Classical Heisenberg spins on the diamond chain, with J₁, J₁′, J₂ and J₃

The infinite diamond chain has sites (0,1) of type A and (1,0), (1,2) of type B, repeated with period (2,0), with metric R² = 3x² + y². Each site has a classical unit vector S in three dimensions, and H = Σ J Sᵢ·Sⱼ, counting each pair once, with couplings labelled by symmetry class.

class | R² | example | pairs per site
1 | 4 | (0,1) to (1,0), A–B | 4/3
1′ | 4 | (1,0) to (1,2), B–B | 1/3
2 | 12 | (−1,0) to (1,0), B–B | 2/3
3 | 16 | (−1,0) to (1,2), B–B | 2/3

Bound the ground-state energy per site, E₀, for (J₁, J₁′, J₂, J₃) = (−10, −5, −5, 4), (12, 5, 9, −3), (10, 5, 4, 5) and (−4, 1, 1, −2).

Decimal bounds are rounded outwards (lower ones down, upper ones up). Gaps come from the printed bounds.

The Luttinger–Tisza method relaxes |S| = 1 on every site to ⟨|S|²⟩ = 1 on average. The energy is then a quadratic form in Fourier modes, so E₀ ≥ min λ(k), where λ is the lowest eigenvalue of Λ = ½ Σ J e^(ik·r), summed over the separations r from one sublattice to another. Here k·r = ux, and the sublattices are those of (0,1), (1,0) and (1,2). The nonzero upper entries are
Λ₁₂ = Λ₁₃ = J₁ cos u
Λ₂₂ = Λ₃₃ = J₂ cos 2u
Λ₂₃ = (1/2)J₁′ + J₃ cos 2u

Symmetric points of the zone, with some exact eigenvalues, are:
k₁ = 0°: (2J₂ − J₁′ − 2J₃)/2, and two more
k₂ = 90°: (J₁′ − 2J₂ − 2J₃)/2, (2J₃ − J₁′ − 2J₂)/2, 0

For (−10, −5, −5, 4), in terms of each class's mean C = ⟨Sᵢ·Sⱼ⟩, the energy per site is E = −(40/3)C₁ − (5/3)C₁′ − (10/3)C₂ + (8/3)C₃ ≥ −21. A squared sum of the spins a, b, c, … of a cluster is never negative, and averaging it over the cluster's symmetry images constrains these means. Brackets give the classes of its pairs. Elaborate squares can do better than simple ones, but are listed only where they match the best bound from λ.
On the straight row a (−1,0), b (0,1), c (1,2) [ab, bc in class 1; ac in 3], ⟨|2b − a − c|²⟩ = 6 − 8C₁ + 2C₃, so L₁ = 3 − 4C₁ + C₃ ≥ 0. So E + 47/3 = (8/3)L₁ + (8/3)(1 − C₁) + (5/3)(1 − C₁′) + (10/3)(1 − C₂) ≥ 0.
In floating point, λ = −16, −3/2 at the symmetric points. The least found is −16, at k₁. That is weaker than the bound so far. The eigenvector at 0° would need |S|² = (1.32, 0.84, 0.84) on the sublattices.
Lyons and Kaplan fix ⟨|S|²⟩ on each type of site, so a shift of Λ’s diagonal that sums to zero costs unit spins nothing. Adding 13/3 on A and −13/6 on B lifts the least λ to −47/3, at k₁.
Collinear spins at azimuth k·r + φ on the site at r (one φ for each sublattice), with k = 0°, φ = (0°, 0°, 0°), all at polar angle 90° (as whenever none is given), have C = (1, 1, 1, 1) and E = −47/3. So E₀ = −47/3. Relative to the size of the upper bound, the gaps were 34% (bonds) and 0 (squares).

For (12, 5, 9, −3), E = 16C₁ + (5/3)C₁′ + 6C₂ − 2C₃ ≥ −77/3.
On the equilateral triangle a (1,0), b (0,1), c (1,2) [ab, bc in 1; ac in 1′], ⟨|a + 2b + c|²⟩ = 6 + 8C₁ + 2C₁′, so L₂ = 3 + 4C₁ + C₁′ ≥ 0.
On the sites of L₂, L₃ = ⟨|a + b + c|²⟩ = 3 + 4C₁ + 2C₁′ ≥ 0.
On (−1,0), (1,0), (0,1) [ac, bc in 1; ab in 2], L₄ = ⟨|a + b + c|²⟩ = 3 + 4C₁ + 2C₂ ≥ 0. So E + 14 = (1/3)L₂ + (2/3)L₃ + 3L₄ + 2(1 − C₃) ≥ 0.
Here λ = −13.2446, −29/2 at the symmetric points. The least found is −29/2, at k₂. That is weaker than the bound so far. The eigenvector at 90° would need |S|² = (0, 3/2, 3/2) on the sublattices.
Adding −33/25 on A and 33/50 on B lifts the least λ to −13.8411, at k₁. A grid of N steps along each reciprocal period misses at most B(2π/N)²/8, where B sums bounds on Λ's second derivatives in those phases. With B = 15, the grid N = 8192 (refined only where needed, in interval arithmetic) has the least λ = −13.8411, and so proves E₀ ≥ −13.8412.
Collinear spins with k = 0°, φ = (0°, 180°, 180°) have C = (−1, 1, 1, 1) and E = −31/3. Coplanar spins with k = 90°, φ = (0°, 180°, 0°) and polar angles (0°, 121.4°, 121.4°) have C = (−0.52101, −0.45710, −0.45710, 1) and E ≤ −13.8405. So −13.8412 ≤ E₀ ≤ −13.8405. The gaps were 85% (bonds), 1.2% (squares) and 0.0051% (Lyons–Kaplan).

For (10, 5, 4, 5), E = (40/3)C₁ + (5/3)C₁′ + (8/3)C₂ + (10/3)C₃ ≥ −21.
On the sites of L₄, ⟨|a + b + 2c|²⟩ = 6 + 8C₁ + 2C₂, so L₅ = 3 + 4C₁ + C₂ ≥ 0.
On a (−1,0), b (1,0), c (0,1), d (−1,2), e (1,2) [ac, bc, cd, ce in 1; ad, be in 1′; ab, de in 2; ae, bd in 3], ⟨|a + b + 2c + d + e|²⟩ = 8 + 16C₁ + 4C₁′ + 4C₂ + 4C₃, so L₆ = 2 + 4C₁ + C₁′ + C₂ + C₃ ≥ 0.
On the rectangle a (−1,0), b (1,0), c (−1,2), d (1,2) [ac, bd in 1′; ab, cd in 2; ad, bc in 3], ⟨|b + c − a − d|²⟩ = 4 − 4C₁′ − 4C₂ + 4C₃, so L₇ = 1 − C₁′ − C₂ + C₃ ≥ 0. So E + 25/3 = (2/3)L₅ + (8/3)L₆ + (2/3)L₇ + (1/3)(1 − C₁′) ≥ 0.
Here λ = −9.5164, −13/2 at the symmetric points. The least found is −9.5164, at k₁. That is weaker than the bound so far. The eigenvector at 0° would need |S|² = (2.06, 0.47, 0.47) on the sublattices.
Adding 40/13 on A and −20/13 on B lifts the least λ to −8.0385, at k₂. With B = 23/2, the grid N = 8192 has the least λ = −8.03846, and so proves E₀ ≥ −8.0385.
Coplanar spins with k = 123.7°, φ = (0°, 0°, 0°) have C = (−0.55484, 1, −0.38430, −0.38430) and E ≤ −8.0370. So −8.0385 ≤ E₀ ≤ −8.0370. The gaps were 161% (bonds), 3.7% (squares) and 0.019% (Lyons–Kaplan).

For (−4, 1, 1, −2), E = −(16/3)C₁ + (1/3)C₁′ + (2/3)C₂ − (4/3)C₃ ≥ −23/3.
On (−1,0), (1,0), (1,2) [bc in 1′; ab in 2; ac in 3], ⟨|b + c − 2a|²⟩ = 6 + 2C₁′ − 4C₂ − 4C₃, so L₈ = 3 + C₁′ − 2C₂ − 2C₃ ≥ 0.
On the sites of L₄, ⟨|2c − a − b|²⟩ = 6 − 8C₁ + 2C₂, so L₉ = 3 − 4C₁ + C₂ ≥ 0. So E + 17/3 = (1/3)L₈ + (4/3)L₉ + (2/3)(1 − C₃) ≥ 0.
Here λ = −5.9124, −7/2 at the symmetric points. The least found is −5.9124, at k₁. That is weaker than the bound so far. The eigenvector at 0° would need |S|² = (1.434, 0.783, 0.783) on the sublattices.
Adding 7/3 on A and −7/6 on B lifts the least λ to −17/3, at k₁.
Collinear spins with k = 0°, φ = (0°, 0°, 0°) have C = (1, 1, 1, 1) and E = −17/3. So E₀ = −17/3. The gaps were 35% (bonds) and 0 (squares).